Casimir inequalities for a spin-(½, ½, ½, 3/2) Heisenberg strip with four sites, one triangle and one square per cell

Each cell n ∈ ℤ has spins aₙ, bₙ, cₙ and dₙ of lengths ½, ½, ½ and 3/2 (ħ = 1), and

H = Σₙ [4 (aₙ·bₙ + aₙ·cₙ + bₙ·cₙ + cₙ·cₙ₊₁ + dₙ·dₙ₊₁) + 3 cₙ·dₙ].

Bound the ground-state energy per cell, e, in exact rationals by adding angular momenta.

Bounds are rounded outwards (lower ones down, upper ones up). The gap and percentages come from the printed bounds, and the one after “at most” is rounded up.

Averaged over n, let x = ⟨aₙ·bₙ⟩, y = ⟨aₙ·cₙ + bₙ·cₙ⟩/2, z = ⟨cₙ·dₙ⟩, u = ⟨cₙ·cₙ₊₁⟩ and v = ⟨dₙ·dₙ₊₁⟩, so that e = 4x + 8y + 3z + 4u + 4v. A block here is two groups of spins, with one coupling inside each and one between them. The pairs in a group of total length A add up to [A(A + 1) − Σs(s + 1)]/2, and groups of lengths A ≥ B have a scalar product in [−B(A + 1), AB]. A block's lowest level, averaged over its images under the lattice's symmetries, is a linear inequality on the means, and a linear program combines these.

Single bonds give x ≥ −3/4, y ≥ −3/4, z ≥ −5/4, u ≥ −3/4 and v ≥ −15/4, so e ≥ −3 − 6 − 15/4 − 3 − 15 = −123/4 = −30.75.

Blocks of three spins:
- (a₁ + b₁ + c₁)² ≥ 3/4 (spin ½ or more) puts its three pairs' sum at or above (3/4 − 3×3/4)/2, so x + 2y ≥ −3/4 (the last optimum had −9/4).
- c₁·(d₁ + c₂) ≥ −½×(2 + 1), so z + u ≥ −3/2 (was −2).
- c₂·(c₁ + c₃) ≥ −½×(1 + 1), so u ≥ −1/2 (was −3/4).
- d₂·(d₁ + d₃) ≥ −3/2×(3 + 1), so v ≥ −3 (was −15/4).
Then e = 4(x + 2y) + 3(z + u) + u + 4v ≥ −3 − 9/2 − 1/2 − 12 = −20. An optimal point is x = 1/4, y = −1/2, z = −1, u = −1/2, v = −3.

Blocks of four spins:
- c₂·(c₁ + d₂ + c₃) ≥ −½×(5/2 + 1), so z + 2u ≥ −7/4 (was −2).
- d₂·(d₁ + c₂ + d₃) ≥ −3/2×(7/2 + 1), so z + 2v ≥ −27/4 (was −7).
Then e = 4(x + 2y) + (z + 2u) + 2(z + 2v) + 2u ≥ −3 − 7/4 − 27/2 − 1 = −77/4 = −19.25. An optimal point is x = −1/4, y = −1/4, z = −3/4, u = −1/2, v = −3. Such blocks of five or six gain nothing in x, y, z, u and v alone.

All two-group blocks of up to six among nine consecutive spins (ordered a₁, b₁, c₁, d₁, a₂, …), with 18 unknowns, stay at −77/4.

From above, take products of blocks in which two groups at full length are coupled to their least total spin. The projection theorem gives the moments, and a bond between blocks has their product. Periods of 1 and 2 cells were searched.
- Single spins, repeated every two cells: point a₁, c₁, a₂, b₂, d₂ up and b₁, d₁, c₂ down. Then x = (−1/4 + 1/4)/2 = 0, y = (−3×1/4 + 1/4)/4 = −1/8, z = −3/4, u = −1/4 and v = −9/4, so e ≤ −53/4 = −13.25.
- Pairs, repeated every two cells: couple a₁ with b₁ to a singlet, so that ⟨a₁·b₁⟩ = −3/4; likewise a₂ with b₂; point c₁, d₂ up and d₁, c₂ down. Then x = −3/4, y = 0, z = −3/4, u = −1/4 and v = −9/4, so e ≤ −61/4 = −15.25.
- Up to five spins: nothing lower was found.

Numerically, locally translation-invariant density matrices on 9 spins certify e ≥ −19.232 (1 s for the best cluster tried), and a matrix-product state of bond dimension 32 certifies e ≤ −18.033 (1 s). The gap between the rational bounds −77/4 and −61/4 is 4.00, about 22% of |e| ≈ 18.033. By the numerical bounds, the rational lower bound's own error is at most 31% of that gap.

The matrix-product state has x = −0.750, y = 0.000, z = −0.906, u = −0.355 and v = −2.724 (uncertified). Its excess over −77/4, which includes its own error, is the sum of each inequality's slack times its multiplier:

inequality | slack | multiplier | product
x + 2y ≥ −3/4 | 0.000 | 4 | 0.000
z + 2u ≥ −7/4 | 0.134 | 1 | 0.134
z + 2v ≥ −27/4 | 0.396 | 2 | 0.792
u ≥ −1/2 | 0.145 | 2 | 0.290

These products, from the rounded means, add up to 1.216.

With coupling J on the x, y, u and v bonds, e = Jx + 2Jy + 3z + Ju + Jv. The inequalities above give:

J | optimal x, y, z, u, v | e ≥
0 to 3 | −3/4, 0, −5/4, −1/4, −11/4 | −15/4 − (15/4)J
3 to 12 | −3/4, 0, −3/4, −1/2, −3 | −9/4 − (17/4)J